Conditions for an energy difference from 2-RDM bounds: the valence electrons of SF⁺ at 1.37 Å

SF⁺, with its nuclei 1.37 Å apart along z. We keep 12 electrons in 8 atom-centred combinations of RHF/cc-pVDZ orbitals, and freeze the other 12. They are 1 = sp(F), 2 = s(S), 3 = py(F), 4 = px(F), 5 = px(S), 6 = sp(S→F), 7 = sp(F→S), 8 = py(S).

H = Σ h_pq E_pq + ½ Σ (pq|rs)(E_pq E_rs − δ_qr E_ps), where E_pq = a_p†a_q + b_p†b_q, and a and b annihilate up and down electrons. Our bounds are for this finite model, defined by these rounded integrals, with h_pq = h_qp, (pq|rs) = (qp|rs) = (rs|pq) and all others zero. Repulsion integrals under 8 were replaced by their mean field. All energies are in millihartree.
h11 = −8052, h22 = −5170, h33 = −7841, h44 = −7871, h55 = −4902, h66 = −5524, h77 = −8785, h88 = −4902, h12 = 31, h16 = −147, h17 = −423, h26 = −620, h27 = 63, h38 = −86, h45 = −142, h67 = −764
(11|11) = 1039, (11|22) = 268, (11|33) = 850, (11|44) = 857, (11|55) = 289, (11|66) = 370, (11|77) = 768, (11|88) = 295, (22|22) = 573, (22|33) = 303, (22|44) = 302, (22|55) = 505, (22|66) = 473, (22|77) = 350, (22|88) = 489, (33|33) = 912, (33|44) = 827, (33|55) = 324, (33|66) = 423, (33|77) = 893, (33|88) = 337, (44|44) = 924, (44|55) = 330, (44|66) = 422, (44|77) = 896, (44|88) = 329, (55|55) = 514, (55|66) = 461, (55|77) = 375, (55|88) = 446, (66|66) = 531, (66|77) = 512, (66|88) = 455, (77|77) = 1186, (77|88) = 380, (88|88) = 493
(13|13) = 124, (14|14) = 127, (16|16) = 15, (17|17) = 27, (25|25) = 112, (26|26) = 67, (28|28) = 103, (34|34) = 45, (36|36) = 12, (37|37) = 101, (46|46) = 12, (47|47) = 100, (56|56) = 38, (58|58) = 28, (67|67) = 26, (68|68) = 40
(11|12) = 16, (11|16) = 58, (11|17) = −25, (11|26) = 57, (11|27) = −32, (11|38) = −20, (11|45) = −8, (22|16) = −36, (22|17) = 9, (22|26) = −34, (22|27) = 12, (33|16) = 24, (33|17) = 36, (33|26) = 67, (33|27) = −32, (33|38) = −10, (33|67) = 19, (44|16) = 25, (44|17) = 36, (44|26) = 67, (44|27) = −33, (44|38) = −9, (44|67) = 19, (55|12) = −12, (55|16) = −34, (55|17) = 9, (55|26) = 15, (55|67) = 19, (66|12) = −14, (66|16) = −39, (66|17) = 10, (66|26) = 43, (66|38) = 14, (66|45) = 13, (66|67) = 47, (77|17) = 45, (77|26) = 84, (77|27) = −40, (77|45) = 12, (77|67) = 46, (88|12) = −11, (88|16) = −32, (88|17) = 9, (88|26) = 20, (88|67) = 21
(13|18) = −11, (13|28) = 9, (13|36) = 14, (13|37) = 65, (13|68) = 10, (14|15) = −9, (14|25) = 9, (14|46) = 14, (14|47) = 65, (14|56) = 9, (16|17) = −8, (16|67) = −9, (25|46) = 18, (25|47) = 13, (25|56) = 26, (26|27) = −11, (26|38) = 12, (26|45) = 11, (26|67) = 24, (28|36) = 19, (28|37) = 13, (28|68) = 29, (36|37) = 12, (36|68) = 15, (37|68) = 19, (38|67) = 9, (46|47) = 11, (46|56) = 13, (47|56) = 17

Let Δ be the energy of the lowest doublet with 11 electrons less that of the lowest singlet with 12, which is an ionization energy within these orbitals. The difference of two lower bounds only estimates Δ. A rigorous window takes each lower bound against the other state's upper bound, so its width is the sum of the two gaps. Which conditions narrow it? The variational 2-RDM (two-electron reduced density matrix) lower bound, or bootstrap, is a semidefinite program. Its unknowns are the one- and two-body moments (expectation values), and it minimizes ⟨H⟩ under conditions that the true state meets. The moments that it finds, the minimizer, need not be those of any state. They can be taken real, and averaged over spin rotations and the changes of orbitals' signs that leave H unchanged. For an open shell, averaging over rotations makes the program smaller but the bound weaker. We start with the sum rules ⟨N⟩ = 12, ⟨E_pq N⟩ = 12⟨E_pq⟩ and ⟨S²⟩ = 0 for the singlet, or ⟨N⟩ = 11, ⟨E_pq N⟩ = 11⟨E_pq⟩ and ⟨S²⟩ = ¾ for the doublet, and with ⟨O†O⟩ ≥ 0 for every O that removes two electrons (the P condition), adds two (Q) or moves one (G). At each step we try further conditions, going on to larger ones, up to a limit, if none gains much. We shortlist them by their results, and from that list keep for both states the cheapest that narrows the window at least three quarters as much as the best. Where a cost differs between the states we give the larger.

For orbital 1, say, α1 = a1†a1, β1 = b1†b1, α1′ = 1 − α1, n1 = E11, m1 = 2 − n1, q1 = n1 − 1, S1 is its spin, and z1 and s1 project on zero and single occupation. Numbers are computed in floating point unless they are called proved. Proved bounds are rounded outwards. Unproved energies and gains can be off by 1 in their last digit, as we round them so that they add up. Working uses the printed numbers, an expectation value given without working uses the unrounded moments, and a 0 may be a small number rounded.

The upper bounds come from trial states. Their main configurations are given as the number of electrons in each orbital, with their weights rounded down.
With 12 electrons, the lowest singlet eigenvector is at −49757.938, with 22221021 35.3%, 22221111 31.9%, 22121022 9.3%, 22212021 8.7%, 22121112 4.3%, 22212111 4.2%.
With 11 electrons, the lowest doublet eigenvector is at −49049.015, with 22221020 26.1%, 22221110 26.1%, 22121021 18.3%, 22121111 9.6%, 22212020 6.7%, 22221200 3.7%.
They put Δ at 708.923.

Step 1. P, Q and G leave gaps of 2.089 and 8.861. So the difference of the two lower bounds has an error of −6.772, and the window on Δ has width 10.950.

We look at the singlet. We show a few of the moments, rounded, in units of 10⁻⁴. We mostly pick ones that differ a lot from the trial state's, or that a test below depends on.
moment | meaning | trial state | minimizer
q5 | excess electrons in px(S) | 1419 | 1661
s5 | px(S) singly occupied | 8579 | 8200
s8 | py(S) singly occupied | 8511 | 8161
q5q8 | excess electrons in px(S) times excess electrons in py(S) | 71 | −273
S5·S8 | spin correlation of px(S) and py(S) | −5370 | −5068
E83 | an electron from py(F) to py(S) | 3407 | 3498
E85² | a pair from px(S) to py(S) | 0 | −252
Against the trial state, the minimizer changes the terms of H that move no electrons by +0.43. Among the others, it saves most on moving an electron from py(F) to py(S) (−2.65).

We look at the doublet.
moment | meaning | trial state | minimizer
q5 | excess electrons in px(S) | 1271 | 767
z2 | s(S) empty | 83 | 119
S3·S5 | spin correlation of py(F) and px(S) | −191 | −670
S5·S8 | spin correlation of px(S) and py(S) | 175 | 582
E54 | an electron from px(F) to px(S) | 3164 | 3385
Against the trial state, the minimizer changes the terms of H that move no electrons by −5.48. Among the others, it saves most on moving an electron from px(F) to px(S) (−5.70), then an electron from s(S) to sp(S→F) (−1.99).

To find the numbered tests, we scan thousands of simple inequalities at the minimizer, and pick a few that it breaks, favouring short ones with a large estimated gain. For contrast, we sometimes add one that it meets.

(1) W = 2 S2·S8 + S2·S7 vanishes unless s(S) has an unpaired electron. If only orbital 8 has one too, W ≥ −3/2, and if only 7 has, W ≥ −¾. If both have, W is ¾ in the quartet and −¾ ± ½√3 in the doublets. So, rounding down, W ≥ −(13/8) s2.
⟨(13/8) s2 + 2 S2·S8 + S2·S7⟩ = (13/8)(24) + 2(−34) + (−9) = −38, which is impossible. The trial state gives 48. Mixing in 38/86 ≈ 44% of the trial state would repair it, so alone it can close at most that much of the gap.

(2) X = m4 − q5, or 3 less the electrons in px(F) and px(S), takes integer values, so X² ≥ X.
⟨X⟩ = ⟨m4 − q5⟩ = 1462 − 767 = 695
⟨X²⟩ = ⟨1 + m4 + 2 z4 − s5 − 2 m4q5⟩ = 10000 + 1462 + 2(12) − 8620 − 2(1219) = 428
⟨½X(X − 1)⟩ = ½(428) − ½(695) = −133.5, which is impossible. The trial state gives 3.7.

Erdahl's T2 condition is ⟨O†O + OO†⟩ ≥ 0 for any sum O of products of a creator followed by two annihilators. The three-body terms cancel. Three sets in braces give the orbitals for each of O's three factors. Doublet or quartet limits O to that spin. We can ask that a few orbitals have a positive reduced density matrix, with only the electron numbers and spins that the other orbitals can complete. Its higher moments are new unknowns, shared with any other condition on those orbitals.
A condition's cost is its number of Lagrange multipliers: one for an equation or inequality, and r(r + 1)/2 for each spin block with r rows, which makes 6304 for P, Q and G. Its gain is the rise in the bound when we add it and solve again.
To search for good orbitals for a type of condition, we estimate the gains of many choices for one state, solve with up to three of the most promising, and list the best for that state. Other candidates may just take the orbitals of a numbered test. In all we solve with 10 conditions, and list 8.
condition | cost | singlet's gain | doublet's gain | error | width
(1) alone | 1 | 0.000 | 0.086 | −6.686 | 10.864
(2) alone | 1 | 0.000 | 0.129 | −6.643 | 10.821
density matrix of {4,5} | 15 | 0.000 | 0.129 | −6.643 | 10.821
density matrices of {2,3,8}, {2,5,6} and {2,6,7} | 312 | 0.037 | 1.193 | −5.616 | 9.720
(1) for every choice of orbitals | 336 | 0.000 | 0.087 | −6.685 | 10.863
T2 on {2,3,8}†{2,6}{2,6,7,8} | 786 | 0.038 | 0.719 | −6.091 | 10.193
quartet T2 on {1,2,6,7}†{2,6,7,8}{3,6,7,8} | 820 | 0.035 | 0.698 | −6.109 | 10.217
density matrix of {2,6,7,8} | 847 | 0.165 | 1.719 | −5.218 | 9.066
We keep the density matrix of {2,6,7,8}, and the gaps become 1.924 and 7.142.

Step 2. The doublet has the larger gap.
moment | meaning | trial state | minimizer
m3 | holes in py(F) | 3267 | 3172
m3n8 | holes in py(F) times electrons in py(S) | 3437 | 3536
S3·S5 | spin correlation of py(F) and px(S) | −191 | −581
S4·S5 | spin correlation of px(F) and px(S) | 0 | −331
E54 | an electron from px(F) to px(S) | 3164 | 3537

T1 is like T2, but for products of three annihilators. The negative eigenvalues of the whole T1 matrix, over spin orbitals, add up to −796 in those units, with most weight on products of the orbitals 388 (19%), 455 (13%), 255 (9%) and 557 (6%). Those of T2 add up to −3560, led by 6†55 (3%), 6†88 (2%), 2†38 (2%) and 8†46 (2%).

(3) X = α8 + β8 − α2′ − α3′ − β3′ takes integer values, so X(X − 1) ≥ 0.
⟨½X(X − 1)⟩ = ⟨α2′ + α3′ + β3′ + α2′α3′ + α2′β3′ − α2′α8 − α2′β8 + α3′β3′ − α3′α8 − β3′α8 − α3′β8 − β3′β8 + α8β8⟩ = 133 + 1586 + 1586 + 27 + 27 − 106 − 95 + 76 − 1585 − 183 − 183 − 1585 + 215 = −87, which is impossible. The trial state gives 45.

Braces limit O to some orbitals.
We solve with 15 conditions, and list 9.
condition | cost | singlet's gain | doublet's gain | error | width
density matrix of {2,3,8} | 104 | 0.015 | 0.088 | −5.145 | 8.963
T2 on {4,5}†{3,8}{6,7} | 172 | 0.000 | 0.051 | −5.167 | 9.015
quartet T2 on {1,2,6,7} | 300 | 0.066 | 0.082 | −5.202 | 8.918
density matrices of {2,3,8}, {2,5,6} and {2,5,7} | 312 | 0.021 | 0.219 | −5.020 | 8.826
T1 on {2,4,8}{2,3,5,8}{3,4,5,8} | 796 | 0.000 | 0.159 | −5.059 | 8.907
density matrix of {3,4,5,8} | 847 | 0.018 | 1.379 | −3.857 | 7.669
T1 on {2,3,5,7,8} | 875 | 0.000 | 0.021 | −5.197 | 9.045
density matrices of {3,4,5,8} and {4,5,6,7} | 1694 | 0.392 | 1.587 | −4.023 | 7.087
quartet T2 on {2,3,6,8}†{2,4,6,7,8}{3,4,6,7,8} | 1830 | 0.031 | 0.134 | −5.115 | 8.901
We keep the density matrices of {3,4,5,8} and {4,5,6,7}, and the gaps become 1.532 and 5.555.

Step 3. The doublet has the larger gap. The unit is now 10⁻⁵.
moment | meaning | trial state | minimizer
q5 | excess electrons in px(S) | 12706 | 7952
m2q6 | holes in s(S) times excess electrons in sp(S→F) | −174 | 236
S4·S5 | spin correlation of px(F) and px(S) | 0 | −1716
S6·S7 | spin correlation of sp(S→F) and sp(F→S) | −30292 | −30750
E54 | an electron from px(F) to px(S) | 31638 | 34103

(4) X = α6 + α7 − α1′ − α2′ takes integer values, so X(X − 1) ≥ 0.
⟨½X(X − 1)⟩ = ⟨α1′ + α2′ + α1′α2′ − α1′α6 − α1′α7 − α2′α6 − α2′α7 + α6α7⟩ = 302 + 1385 + 34 − 291 − 297 − 801 − 1108 + 705 = −71, which is impossible. The trial state gives 88. So alone it can close at most 71/159 ≈ 45% of the gap.

T2′ extends T2 by letting each of its two squares add its own single annihilators, on any of the same orbitals, to O.
We solve with 22 conditions, and list 10. From a long list like this one we also drop some at random, but never the best of all for that state.
condition | cost | singlet's gain | doublet's gain | error | width
(4) alone | 1 | 0.000 | 0.071 | −3.952 | 7.016
density matrices of {1,2,3}, {2,5,6} and {2,5,7} | 312 | 0.026 | 0.240 | −3.809 | 6.821
density matrix of {1,2,6,7} | 847 | 0.107 | 0.416 | −3.714 | 6.564
T1 on {1,2,5,6,7,8} | 2695 | 0.000 | 0.191 | −3.832 | 6.896
T2′ on {1,2,6,7}†{3,5}{1,2,6,7} | 3454 | 0.009 | 0.476 | −3.556 | 6.602
quartet T2 on {1,2,3,6,7,8} | 4095 | 0.145 | 0.636 | −3.532 | 6.306
T1 on {1,2,3,5,6,7,8} | 6958 | 0.047 | 0.251 | −3.819 | 6.789
T2′ on {2,5,6,7,8} | 10455 | 0.073 | 0.714 | −3.382 | 6.300
quartet T2 on {2,3,4,5,6,7,8} | 10878 | 0.367 | 0.501 | −3.889 | 6.219
T2 on {1,2,6,7}†{2,3,5,6,7,8}{2,3,5,6,7,8} | 12270 | 0.065 | 0.774 | −3.314 | 6.248
We keep quartet T2 on {1,2,3,6,7,8}, and the gaps become 1.387 and 4.919.

Step 4. The doublet has the larger gap. The unit is now 10⁻⁴.
moment | meaning | trial state | minimizer
n8 | electrons in py(S) | 3412 | 4062
q5 | excess electrons in px(S) | 1271 | 749
S4·S5 | spin correlation of px(F) and px(S) | 0 | −181
E54 | an electron from px(F) to px(S) | 3164 | 3445
E52² | a pair from s(S) to px(S) | 11 | −152

(5) The spin of px(F) can couple to s(S) only while that holds one electron, and S2·S4 is −¾ in a singlet and ¼ in a triplet. So S2·S4 ≥ −¾ s2.
⟨¾ s2 + S2·S4⟩ = ¾(46) + (−25) = 9.5, so it holds. The trial state gives 38.

We solve with 7 conditions, and list 4.
condition | cost | singlet's gain | doublet's gain | error | width
density matrices of {2,4,6}, {2,4,7}, {2,5,6} and {2,5,7} | 416 | 0.012 | 0.276 | −3.268 | 6.018
density matrix of {2,4,5,6} | 847 | 0.183 | 0.660 | −3.055 | 5.463
quartet T2 on {1,2,4,5}†{1,4,5,6,7}{2,4,5,6,7} | 1830 | 0.013 | 0.279 | −3.266 | 6.014
T1 on {2,6,7}{2,5,6,7,8}{1,4,5,6,7,8} | 3646 | 0.001 | 0.054 | −3.479 | 6.251
We keep the density matrix of {2,4,5,6}, and the gaps become 1.204 and 4.259.

In one more step we find no promising test that differs much from the earlier ones. We solve with 6 conditions, but the one that we would keep narrows the window by only 4%. We stop without it.

For comparison, P, Q and G would leave 1.800 and 7.255 with all of T1 at a cost of 15792, or 0.067 and 0.571 with all of T2′ at a cost of 164856.

For the member of the multiplet with Sz = S, which S₊ annihilates, instead of the average over rotations, P, Q and G alone would cost 18200 and leave an energy gap of 4.981 for the doublet.

For the conditions that we kept, the Lagrange multipliers write H as a constant plus terms with nonnegative expectation values (a sum-of-squares certificate, too long to print). Rounding them and the trial states, checking in exact arithmetic and rounding the result outwards proves −49759.143 ≤ E(singlet) ≤ −49757.938 and −49053.275 ≤ E(doublet) ≤ −49049.015.
So 704.663 ≤ Δ ≤ 710.128.